Bounds without integrals for a hindered plane rotor

(a) A plane rotor has H = −d²/dθ² + V with V = −2 cos 2θ, on 2π-periodic functions and in units of its rotational constant. E₀ is its lowest energy. Enclose E₀ between the extremes of local energies.
(b) As in (a), with V = −9 cos 2θ.

Bounds are rounded outwards (lower ones down, upper ones up). Gaps and percentages come from the rounded numbers as printed.

(a) The ground state has no node, so work among states even in θ. With c = cos θ ∈ [−1, 1], V = 2 − 4c².

The positive function φ = exp(−∫W dθ) has the local energy U = Hφ/φ = V + W′ − W². Barta's inequality gives E₀ ≥ inf U. If φ has finite energy, its energy is an average of U, so E₀ ≤ sup U too.

With W = ac sin θ, U = a²c⁴ + (−a² + 2a − 4)c² + 2 − a, and inf U is largest near a = 1.45. For W = (3c/2) sin θ,
  W′ = 3c² − 3/2 and W² = 9c²/4 − 9c⁴/4
  U = 9c⁴/4 − 13c²/4 + 1/2
  U + 27/40 = 9c⁴/4 − 13c²/4 + 47/40 = (9/4)(c² − 13/18)² + 1/720 ≥ 0
so E₀ ≥ −27/40 = −0.675.

The same form can make sup U small instead. For W = 2c sin θ,
  W′ = 4c² − 2 and W² = 4c² − 4c⁴
  U = 4c⁴ − 4c²
  −U = 4c²(1 − c²) ≥ 0
so E₀ ≤ 0. Here φ is smooth and bounded.

With W = (bc³ + ac) sin θ, U = b²c⁸ + (2ab − b²)c⁶ + (a² − 2ab + 4b)c⁴ + (−a² + 2a − 3b − 4)c² + 2 − a, and inf U is largest near a = 2.06 and b = −0.563. For W = (2c − c³/2) sin θ,
  W′ = −2c⁴ + 11c²/2 − 2 and W² = −c⁸/4 + 9c⁶/4 − 6c⁴ + 4c²
  U = c⁸/4 − 9c⁶/4 + 4c⁴ − 5c²/2
  U + 21/40 = c⁸/4 − 9c⁶/4 + 4c⁴ − 5c²/2 + 21/40 = (c² − 1/2)²[(1 − c²)(7/4 − c²/4) + 1/12] + (5/48)(c² − 4/5)² ≥ 0
so E₀ ≥ −21/40 = −0.525.

The same form can make sup U small instead. For W = (19c/8 − 7c³/8) sin θ,
  W′ = −7c⁴/2 + 59c²/8 − 19/8 and W² = −49c⁸/64 + 315c⁶/64 − 627c⁴/64 + 361c²/64
  U = 49c⁸/64 − 315c⁶/64 + 403c⁴/64 − 145c²/64 − 3/8
  −559/1600 − U = (c² − 4/5)²[c²(1183/320 − 49c²/64) + 111/6400] + (581/6400)(c² − 2/5)² ≥ 0
so E₀ ≤ −559/1600 < −0.349. Here φ is smooth and bounded.

So −0.525 ≤ E₀ ≤ −0.349, a gap of 11% of the zero-point energy (1.54). Numerically (uncertified) E₀ ≈ −0.4551. On the same scale the lower bounds −0.675 and −0.525 miss it by 14% and 4.5%, and the upper bounds 0.000 and −0.349 by 30% and 6.9%.

(b) With c = cos θ ∈ [−1, 1], V = 9 − 18c².

With W = ac sin θ, U = a²c⁴ + (−a² + 2a − 18)c² + 9 − a, and inf U is largest near a = 3.71. For W = (7c/2) sin θ,
  W′ = 7c² − 7/2 and W² = 49c²/4 − 49c⁴/4
  U = 49c⁴/4 − 93c²/4 + 11/2
  U + 4337/784 = 49c⁴/4 − 93c²/4 + 8649/784 = (49/4)(c² − 93/98)² ≥ 0
so E₀ ≥ −4337/784 > −5.54.

With W = (bc³ + ac) sin θ, U = b²c⁸ + (2ab − b²)c⁶ + (a² − 2ab + 4b)c⁴ + (−a² + 2a − 3b − 18)c² + 9 − a, and inf U is largest near a = 5.76 and b = −1.90. For W = (6c − 13c³/6) sin θ,
  W′ = −26c⁴/3 + 37c²/2 − 6 and W² = −169c⁸/36 + 1105c⁶/36 − 62c⁴ + 36c²
  U = 169c⁸/36 − 1105c⁶/36 + 160c⁴/3 − 71c²/2 + 3
  U + 31/6 = (1 − c²)[(c² − 2/3)²(425/27 − 169c²/36) + 4(c² − 115/216)² + 431/11664] ≥ 0
so E₀ ≥ −31/6 > −5.17.

The same form can make sup U small instead. For W = (27c/2 − 9c³) sin θ,
  W′ = −36c⁴ + 54c² − 27/2 and W² = −81c⁸ + 324c⁶ − 1701c⁴/4 + 729c²/4
  U = 81c⁸ − 324c⁶ + 1557c⁴/4 − 585c²/4 − 9/2
  −23/6 − U = −81c⁸ + 324c⁶ − 1557c⁴/4 + 585c²/4 + 2/3 = (c² − 11/12)²[c²(351/2 − 81c²) + 9/16] + (149/768 − 3c²/16) ≥ 0
so E₀ ≤ −23/6 < −3.83. Here φ is smooth and bounded.

So −5.17 ≤ E₀ ≤ −3.83, a gap of 34% of the zero-point energy (3.97). Numerically (uncertified) E₀ ≈ −5.033. On the same scale the lower bounds −5.54 and −5.17 miss it by 13% and 3.5%, and the upper by 30%.